Random isotopes in a harmonic tetragonal lattice: the zero-point energy

Atoms of mass 1 on the infinite tetragonal lattice (square layers directly above one another) have one displacement x each. A site has 4 in-plane bonds and 2 interlayer bonds. A bond costs ½K(x_i − x_j)², with K = 2 (in-plane) and 1 (interlayer). Independently, with probability 1/3, each atom has its mass multiplied by 1/4.
Bound the quantum ground-state energy per atom, e, with ħ = 1.

Bounds and ranges, including those in percent, are rounded outwards (lower ends down, upper ends up). Gaps and other percentages come from the printed bounds.

Let ξ = 1 or 4 be the factor on an atom's inverse mass, so that ξ_k = ⟨ξᵏ⟩ = 2, 6, 22, 86, 342. With D the force-constant matrix in mass-weighted coordinates, e = ½ tr √D per atom. This is 1.5377 to 1.5378 if every ξ = 1, and 3.0754 to 3.0756 if every ξ = 4. It is jointly concave in the ξ's and, as a trace norm, jointly convex in their square roots. By Jensen's inequality, the uniform crystal with ξ = 2 gives e ≤ 2.175, and that with ξ = 16/9 = ⟨√ξ⟩² gives e ≥ 2.050. The latter is also the energy of two pure domains, up to rounding.

At most μ₀ = 1 mode per atom can have ω > 0. The moments μ_k = tr Dᵏ per atom are sums over closed walks on the atoms. Staying has the weight 10/m, and stepping along a bond −K/m. Using one atom j times brings a factor ξ_j:
μ₁ = 10ξ₁ = 20
μ₂ = 100ξ₂ + 18ξ₁² = 672
μ₃ = 1000ξ₃ + 540ξ₁ξ₂ = 28480
μ₄ = 10000ξ₄ + 7200ξ₁ξ₃ + 3666ξ₂² + 516ξ₁²ξ₂ + 192ξ₁⁴ = 1324232
μ₅ = 100000ξ₅ + 90000ξ₁ξ₄ + 93300ξ₂ξ₃ + 12900ξ₁²ξ₃ + 12900ξ₁ξ₂² + 9600ξ₁³ξ₂ = 64520400

Now 2e sums ω over the modes, and μ_k sums ω²ᵏ. By Hölder's inequality, e ≤ ½√(μ₀μ₁) ≤ 2.2361 and e ≥ ½√(μ₁³/μ₂) ≥ 1.7251. Polynomials that are nonnegative for ω ≥ 0 and have no odd power beyond ω, summed over the modes, do better:
(ω − 3)²(ω − 7)²(ω² + 20ω + 121) = ω⁶ − 137ω⁴ + 9223ω² − 42000ω + 53361 ≥ 0, so 84000e ≤ 53361μ₀ + 9223μ₁ − 137μ₂ + μ₃, or e ≤ 2.0743.
ω(ω − 4)²(ω − 7)²(149ω³ + 3278ω² + 25589ω + 74536) = 149ω⁸ − 20154ω⁶ + 987029ω⁴ − 25852400ω² + 58436224ω ≥ 0, so 116872448e ≥ 25852400μ₁ − 987029μ₂ + 20154μ₃ − 149μ₄, or e ≥ 1.9717.

Such polynomials with n double roots need the moments up to μ_2n, and the best roots are Gauss nodes. The moments are exact, from an expansion in the fluctuations of ξ with the listed number of terms.
n | μ_2n/μ_(2n−1) | terms | e ≥ | e ≤ | gap/upper bound | seconds from n − 1 to n
2 | 46.5 | 520 | 1.975 | 2.074 | 4.8% | 0.003
3 | 50.3 | 4392 | 2.029 | 2.061 | 1.6% | 0.008
4 | 52.6 | 34744 | 2.0415 | 2.0568 | 0.74% | 0.05
5 | 54.4 | 266504 | 2.0480 | 2.0553 | 0.36% | 0.5
6 | 55.7 | 2018512 | 2.0507 | 2.0548 | 0.20% | 4
In all, 2.0507 ≤ e ≤ 2.0548.

The random mixture lies 0.01% to 0.23% above two pure domains, so zero-point motion strictly favours demixing. At other probabilities, with n = 5 or the domains for the lower bound:
probability | μ₁ | μ₂ | e ≥ | e ≤ | excess over domains
0.1 | 13 | 280.42 | 1.69147 (domains) | 1.69417 | at most 0.16%
0.25 | 17.5 | 530.125 | 1.9221 (domains) | 1.9266 | at most 0.24%
0.5 | 25 | 962.5 | 2.3065 (domains) | 2.3121 | at most 0.25%
0.75 | 32.5 | 1415.125 | 2.6909 (domains) | 2.6954 | at most 0.17%
0.9 | 37 | 1696.42 | 2.92163 (domains) | 2.92407 | at most 0.084%